Critical couplings of the well e^(−r) + e^(−4r), from Birman–Schwinger traces

In the continuum in three dimensions, H = −∇² − g v(r) (ħ = 1, mass ½), with v(r) = e^(−r) + e^(−4r). Bound states with ℓ = 0 appear at couplings g₁ < g₂ < …. Bound the first two from the sums Tₙ = Σⱼ gⱼ⁻ⁿ, then repeat for v multiplied by e^(−r) and for v multiplied by r.

Bounds are rounded outwards (lower ones down, upper ones up). Percentages come from the printed numbers.

At zero energy the reduced radial function obeys f″ = −g v f. Starting from f(∞) = 1, it is regular when the Jost function D(g) = f(0) vanishes. In f = Σ(−g)ⁿfₙ, with f₀ = 1, each fₙ₊₁ is v fₙ integrated twice from infinity. With D = Σ(−g)ⁿdₙ:

v f₀ = e^(−r) + e^(−4r)
f₁ = e^(−r) + e^(−4r)/16
d₁ = 1 + 1/16 = 17/16 = 1.0625
v f₁ = e^(−2r) + 17e^(−5r)/16 + e^(−8r)/16
f₂ = e^(−2r)/4 + 17e^(−5r)/400 + e^(−8r)/1024
d₂ = 1/4 + 17/400 + 1/1024 = 7513/25600 ≈ 0.2934766
v f₂ = e^(−3r)/4 + 117e^(−6r)/400 + 1113e^(−9r)/25600 + e^(−12r)/1024
f₃ = e^(−3r)/36 + 13e^(−6r)/1600 + 371e^(−9r)/691200 + e^(−12r)/147456
d₃ = 1/36 + 13/1600 + 371/691200 + 1/147456 = 403067/11059200 ≈ 0.03644631
d₄ ≈ 0.002558681, d₅ ≈ 0.0001152607, d₆ ≈ 3.611104×10⁻⁶

Decimals are shown rounded, and later steps use unrounded values. D is the determinant Π(1 − g/gⱼ) of a positive kernel, so T₁ = d₁, T₂ = d₁T₁ − 2d₂, and so on by Newton's identities:

T₂ = 289/256 − 7513/12800 = 6937/12800 ≈ 0.5419531
T₃ = 117929/204800 − 127721/409600 + 403067/3686400 = 13763/36864 ≈ 0.3733453
T₄ ≈ 0.3966793 − 0.1590505 + 0.03872420 − 0.01023472 ≈ 0.2661183
T₅ ≈ 0.1907925, T₆ ≈ 0.1369387

Positivity means Tₙ^(−1/n) < g₁ < Tₙ₋₁/Tₙ. By Bonferroni's inequalities, the first zero of D cut off at order n is a lower bound for odd n and an upper one for even n. A validated node count gives 1.39289127 < g₁ < 1.39289128, and brackets give each printed bound's relative error, from the middle of that interval.

n | Tₙ^(−1/n) | Tₙ₋₁/Tₙ | zero at order n
1 | 0.94 (33%) | none | 0.94 (33%)
2 | 1.358 (2.5%) | 1.97 (41%) | none
3 | 1.3887 (0.30%) | 1.452 (4.2%) | 1.373 (1.4%)
4 | 1.39229 (0.043%) | 1.403 (0.73%) | 1.3943 (0.10%)
5 | 1.392796 (0.0068%) | 1.3949 (0.14%) | 1.392832 (0.0043%)
6 | 1.392875 (0.0012%) | 1.39327 (0.027%) | 1.3928932 (0.00014%)

Four traces also define a 2×2 Ritz problem, (T₁ − gT₂)(T₃ − gT₄) = (T₂ − gT₃)², or g² − 16.62517g + 21.28743 = 0. Its roots G₁ ≈ 1.39799 and G₂ ≈ 15.227 give g₁ ≤ 1.3980, 2.0 times closer than T₃/T₄, and g₂ ≤ 15.23. Taking G₂⁻⁴ ≈ 0.0000186 out of T₄ raises that trace's bound from 1.392295 to g₁ ≥ 1.392319, which removes 4.0% of its error. Taking G₁⁻² ≈ 0.51167 out of T₂ gives g₂ ≥ 5.74, which is 17% below the node count's g₂ ≈ 6.9006.

For v multiplied by e^(−r):
v f₀ = e^(−2r) + e^(−5r)
f₁ = e^(−2r)/4 + e^(−5r)/25
d₁ = 1/4 + 1/25 = 29/100 = 0.29
v f₁ = e^(−4r)/4 + 29e^(−7r)/100 + e^(−10r)/25
f₂ = e^(−4r)/64 + 29e^(−7r)/4900 + e^(−10r)/2500
d₂ = 1/64 + 29/4900 + 1/2500 = 43009/1960000 ≈ 0.02194337
v f₂ = e^(−6r)/64 + 1689e^(−9r)/78400 + 387e^(−12r)/61250 + e^(−15r)/2500
f₃ = e^(−6r)/2304 + 563e^(−9r)/2116800 + 43e^(−12r)/980000 + e^(−15r)/562500
d₃ = 1/2304 + 563/2116800 + 43/980000 + 1/562500 ≈ 0.0007456506
d₄ ≈ 0.00001431003
T₂ = 841/10000 − 43009/980000 = 39409/980000 ≈ 0.04021327
T₃ = 1142861/98000000 − 1247261/196000000 + 3945983/1764000000 = 67817/9000000 ≈ 0.007535222
T₄ ≈ 0.002185214 − 0.000882414 + 0.000216239 − 0.000057240 ≈ 0.001461799
Then g² − 60.32861g + 283.4701 = 0, so 5.1142 ≤ g₁ ≤ 5.137 and, from T₂, 20.8 ≤ g₂ ≤ 55.2.

For v multiplied by r:
v f₀ = r e^(−r) + r e^(−4r)
f₁ = (2 + r)e^(−r) + (1/32 + r/16)e^(−4r)
d₁ = 2 + 1/32 = 65/32 = 2.03125
v f₁ = (2r + r²)e^(−2r) + (65r/32 + 17r²/16)e^(−5r) + (r/32 + r²/16)e^(−8r)
f₂ = (7/8 + r + r²/4)e^(−2r) + (427/10000 + 461r/4000 + 17r²/400)e^(−5r) + (7/32768 + r/1024 + r²/1024)e^(−8r)
d₂ = 7/8 + 427/10000 + 7/32768 = 18798871/20480000 ≈ 0.9179136
d₃ ≈ 0.1783858, d₄ ≈ 0.01920353
T₂ = 4225/1024 − 18798871/10240000 = 23451129/10240000 ≈ 2.290149
T₃ = 304864677/65536000 − 244385323/131072000 + 30681044221/57330892800 ≈ 3.322511
T₄ ≈ 6.7488505 − 2.1021593 + 0.3623461 − 0.0768141 ≈ 4.932223
Then g² − 9.395788g + 5.864994 = 0, so 0.67103 ≤ g₁ ≤ 0.6724 and, from T₂, 3.58 ≤ g₂ ≤ 8.73.

In these two cases node counts give g₁ ≈ 5.1165 and 0.67114, and g₂ ≈ 24.993 and 4.1954, so g₂/g₁ goes from 4.95 to 4.88 and 6.25. Bargmann's 1/T₁ now falls short of g₁ by 33% and 27%, and T₂^(−1/2) by 2.5% and 1.5%.